42 particles with the Riesz repulsion 1/r⁶ in a periodic 2D cell

42 identical classical particles lie in a periodic cell of area 42, which is a 1 : 3 rectangle. They and their images interact by v(r) = 1/r⁶. Enclose e₀, the least value of the energy per particle e.

Bounds, including those on the frustration, are rounded outwards (lower ones down, upper ones up). Gaps come from the printed bounds.

The edges are 3.742, 11.225, and the wave exp(2πik·x) with indices (n₁ n₂) has k² = q/126, where q = 9n₁² + n₂². Take Ewald's split v = s + w with s = ∫ exp(−τr²) τ² dτ/Γ(3) over τ > π, and let a hat denote the Fourier transform. Then e = b + ½ Σ s(r) + ½ Σ m ŵ(k). The first sum is over a particle's partners and images, averaged over particles, and the second over k ≠ 0, with m = |Σ exp(2πik·x)|²/1764. The constant is b = [ŵ(0) − w(0)]/2 = 1.29193. Both sums are nonnegative, so e₀ ≥ 1.291.

A Bravais lattice fits if its reciprocal basis has integer indices with determinant ±42. The best found are:
basis | q | first three r (partners) | ½ Σ s | ½ Σ m ŵ | e, at most
(2 10) (4 −1) | 136, 145 | 1.039 (2), 1.073 (2), 1.116 (2) | 0.59825 | 0.20148 | 2.0917
(1 11) (4 2) | 130, 148 | 1.016 (2), 1.084 (2), 1.134 (2) | 0.62478 | 0.20635 | 2.1231
(3 7) (3 −7) | 130, 130 | 1.016 (4), 1.247 (2), 1.604 (2) | 0.713 | 0.224 | 2.229
(3 −6) (1 12) | 117, 153 | 0.964 (2), 1.102 (2), 1.195 (2) | 0.761 | 0.231 | 2.284
None of 304 numerical descents beats the first.

Following Delsarte and Yudin, move a function g(x) = Σ g_k cos(2πk·x)/42 from the first sum to the second. Both stay nonnegative if g lies below s summed over images and g_k ≥ −ŵ(k), and the bound rises by [g₀ − g(0)]/2. Linear programs find g, and Taylor bounds on boxes prove the inequality. Gaps are relative to the 0.800 between b and the upper bound. Unused waves have g_k = 0, so their ½ Σ m ŵ is dropped, which is listed for the best trial on the same scale. The relaxed (dual) optimum can give an unused wave an impossible m ≤ −0.002, and the first with k² < 5.5 is named.
q up to | waves | lower bound | gap | dropped | violated | seconds
40 | 44 | 1.367 | 91% | 25% | m(1 6) = −0.31 | 0.3
82 | 84 | 1.712 | 47% | 25% | m(2 7) = −0.68 | 0.4
136 | 140 | 1.856 | 29% | 14% | m(4 2) = −0.067 | 0.7
277 | 294 | 2.0669 | 3.1% | under 0.1% | m(0 17) = −0.12 | 0.7
421 | 436 | 2.0779 | 1.7% | under 0.1% | m(4 17) = −0.073 | 2.4
634 | 670 | 2.0783 | 1.7% | under 0.1% | m(7 14) = −0.016 | 6.1
So 2.0783 ≤ e₀ ≤ 2.0917.

Some waves of the best certificate, with m averaged over those related by symmetry (uncertified; 0 means zero within the solvers' tolerance):
indices | number | q | k | ŵ | ŵ + g_k | m, relaxed | m, trial
(0 1) | 2 | 1 | 0.089 | 7.39 | 11.9 | 0 | 0
(0 2) | 2 | 4 | 0.178 | 6.46 | 10.6 | 0 | 0
(0 3) | 2 | 9 | 0.267 | 5.24 | 8.84 | 0 | 0
(1 10) | 4 | 109 | 0.930 | 0.194 | 0.0807 | 0 | 0
(2 9) | 4 | 117 | 0.964 | 0.153 | 0.046 | 0 | 0
(3 6) | 4 | 117 | 0.964 | 0.153 | 0.034 | 0 | 0
(0 11) | 2 | 121 | 0.980 | 0.136 | 0.026 | 0 | 0
(1 11) | 4 | 130 | 1.016 | 0.104 | 0 | 0.0051 | 0
(3 7) | 4 | 130 | 1.016 | 0.104 | 0.0043 | 0 | 0
(2 10) | 4 | 136 | 1.039 | 0.0872 | 0 | 0.42 | 0.50
(0 12) | 2 | 144 | 1.069 | 0.0690 | 0 | 0.015 | 0
(4 0) | 2 | 144 | 1.069 | 0.0690 | 0 | 0.58 | 0
(3 8) | 4 | 145 | 1.073 | 0.0670 | 0 | 0.12 | 0
(4 1) | 4 | 145 | 1.073 | 0.0670 | 0 | 0.047 | 0.50
(4 2) | 4 | 148 | 1.084 | 0.0614 | 0 | 0.063 | 0
(1 12) | 4 | 153 | 1.102 | 0.0531 | 0 | 0.097 | 0
(4 3) | 4 | 153 | 1.102 | 0.0531 | 0 | 0.091 | 0
(2 11) | 4 | 157 | 1.116 | 0.0473 | 0 | 0.38 | 0.50
(4 4) | 4 | 160 | 1.127 | 0.0433 | 0.0024 | 0 | 0
(3 9) | 4 | 162 | 1.134 | 0.0409 | 0.0099 | 0 | 0
Over all waves, and from unrounded values, the trial's ½ Σ (ŵ + g_k) m is under 1% of the gap, and its pairs' s − g is the rest.

The infinite triangular crystal has e = 2.07063. This cell provably frustrates it, by between 0.0076 and 0.022 per particle.